Certifying the spin gap of a sawtooth ring of 6 triangles in the attractive Hubbard model

The 12 sites have one orbital each, and the 18 bonds are 1–2–3–4–5–6, 1–6, 1–7, 1–8, 2–7, 2–9, 3–9, 3–10, 4–10, 4–11, 5–11, 5–12, 6–8 and 6–12. The Hamiltonian is H = −t Σ hᵢⱼ + U Σ nᵢ↑nᵢ↓, where hᵢⱼ = Σσ (c†ᵢσ cⱼσ + h.c.) hops along a bond. Here t = −1 and U = −4, so energies are in units of |t|.

For 10 electrons in this finite lattice model, E(S) is the lowest energy with total spin S. Which spin lies lowest, and by how much?

Bounds are rounded outwards (lower ones down, upper ones up). Gaps and percentages come from the rounded numbers.

The one-electron levels are −2, −1.618 (twice), −1.303 (twice), −1.236, 0, 0.618 (twice), 2.303 (twice) and 3.236, so 10 free electrons close a shell below a gap of 0.067. Lieb's theorem for attraction gives a singlet ground state, but not the size of the gap. The table has the first four of the six possible spins.

S | multiplets | free electrons | E(S) ≤ (Lanczos vector)
0 | 169,884 | −15.68 | −28.169
1 | 283,140 | −15.62 | −26.393
2 | 141,570 | −14.31 | −23.054
3 | 30,030 | −12.08 | −18.446

The trial states suggest Δ = E(1) − E(0) ≈ 1.776, but a positive lower bound on Δ needs a lower bound on E(1) above −28.169. We minimize ⟨H⟩ over moments for which ⟨A†B⟩ is a positive semidefinite matrix, and verify the dual solution in interval arithmetic. The sector enters as ⟨A†Z⟩ = 0 for Z = Σnᵢ − 10 and the total Sᶻ − S and S⁺, which annihilate a multiplet's top state. Moments are averaged over the 12 permutations of the sites that preserve H. Rung 0 draws A and B from 1, cᵢσ, nᵢ, nᵢ↑nᵢ↓, cᵢ↑cᵢ↓ and the spins Sᵢ, and each later rung adds a family, all together with adjoints, spin-rotated images and i ↔ j.

rung | added | moments | seconds | E(0) ≥ | E(1) ≥ | Δ ≥ | Δ ≤
0 | – | 61 and 105 | 0.1 | −35.684 | −31.617 | −3.448 | 9.291
1 | nᵢ↓cᵢ↑ on the 12 sites | 82 and 147 | 0.1 | −29.587 | −27.869 | 0.300 | 3.194
2 | c†ⱼ↓cᵢ↑cᵢ↓ on the 18 bonds | 199 and 378 | 0.4 | −29.333 | −27.608 | 0.561 | 2.940
3 | nᵢcⱼ↑ on the 18 bonds | 386 and 749 | 1.3 | −28.569 | −26.940 | 1.229 | 2.176
4 | c†ᵢσ cⱼσ′ and cᵢσ cⱼσ′ on the 18 bonds | 517 and 1092 | 3.7 | −28.555 | −26.932 | 1.237 | 2.162
5 | c†ₖ↓cᵢ↑cᵢ↓ on the 24 pairs i, k two bonds apart | 882 and 1817 | 8.2 | −28.481 | −26.873 | 1.296 | 2.088
6 | nᵢcₖ↑ on the 24 pairs i, k two bonds apart | 1284 and 2615 | 25 | −28.400 | −26.781 | 1.388 | 2.007
7 | Sᶻᵢcⱼ↑ + S⁻ᵢcⱼ↓ on the 18 bonds | 1723 and 3523 | 51 | −28.351 | −26.698 | 1.471 | 1.958

Rung 1 is the first to prove Δ > 0, and the last bracket is 27% as wide as the expected gap. For the other spins, rung 0 without the condition on S⁺ gives E(S) ≥ −26.314 for all S ≥ 2. So the ground state is a singlet, and these bounds put every other spin at least 1.471 higher. The differences of each rung's two lower bounds, 1.718, 1.725, 1.629, 1.623, 1.608, 1.619 and 1.653 from rung 1 on, are only estimates. At rung 5, a rotation-invariant mixture with only ⟨S²⟩ ≥ 2 has 882 moments and gives E(1) ≥ −28.271, a loss of 1.398. Keeping Sᶻ = 1 but dropping the condition on S⁺ gives −26.873, with no loss at these digits.

Some uncertified moments at rung 7, beside the symmetry-averaged trial states', are:

moment | S = 0, optimum | S = 0, trial | S = 1, optimum | S = 1, trial
⟨Sᶻ₁⟩ | 0.000 | 0.000 | 0.086 | 0.084
⟨Sᶻ₇⟩ | 0.000 | 0.000 | 0.081 | 0.083
⟨h₁₂⟩ | −0.718 | −0.696 | −0.800 | −0.802
⟨h₁₇⟩ | −0.731 | −0.741 | −0.729 | −0.741
electrons per orbital at −2.000 | 1.847 | 1.841 | 1.909 | 1.930
electrons per orbital at −1.618 | 1.700 | 1.687 | 1.804 | 1.840
electrons per orbital at −1.303 | 1.347 | 1.343 | 1.388 | 1.369
electrons per orbital at −1.236 | 1.142 | 1.195 | 0.939 | 0.973

For other values of U the first rungs give these lower bounds on Δ.

U | E(0) ≤ | E(1) ≤ | difference | rung 1 | rung 2 | rung 3 | rung 4 | rung 5
−8 | −44.885 | −40.201 | 4.684 | 2.427 | 2.870 | 3.703 | 3.722 | 3.798
−2 | −21.203 | −20.477 | 0.726 | 0.016 | 0.166 | 0.498 | 0.503 | 0.541
1 | −13.695 | −13.666 | 0.029 | −0.259 | −0.212 | −0.115 | −0.098 | −0.076
2 | −12.097 | −12.076 | 0.021 | −0.842 | −0.764 | −0.447 | −0.402 | −0.365
4 | −9.913 | −9.937 | −0.024 | −1.901 | −1.838 | −1.103 | −1.031 | −0.998
8 | −8.040 | −8.049 | −0.009 | −2.838 | −2.761 | −1.488 | −1.422 | −1.382
16 | −6.886 | −6.895 | −0.009 | −3.396 | −3.348 | −1.439 | −1.369 | −1.319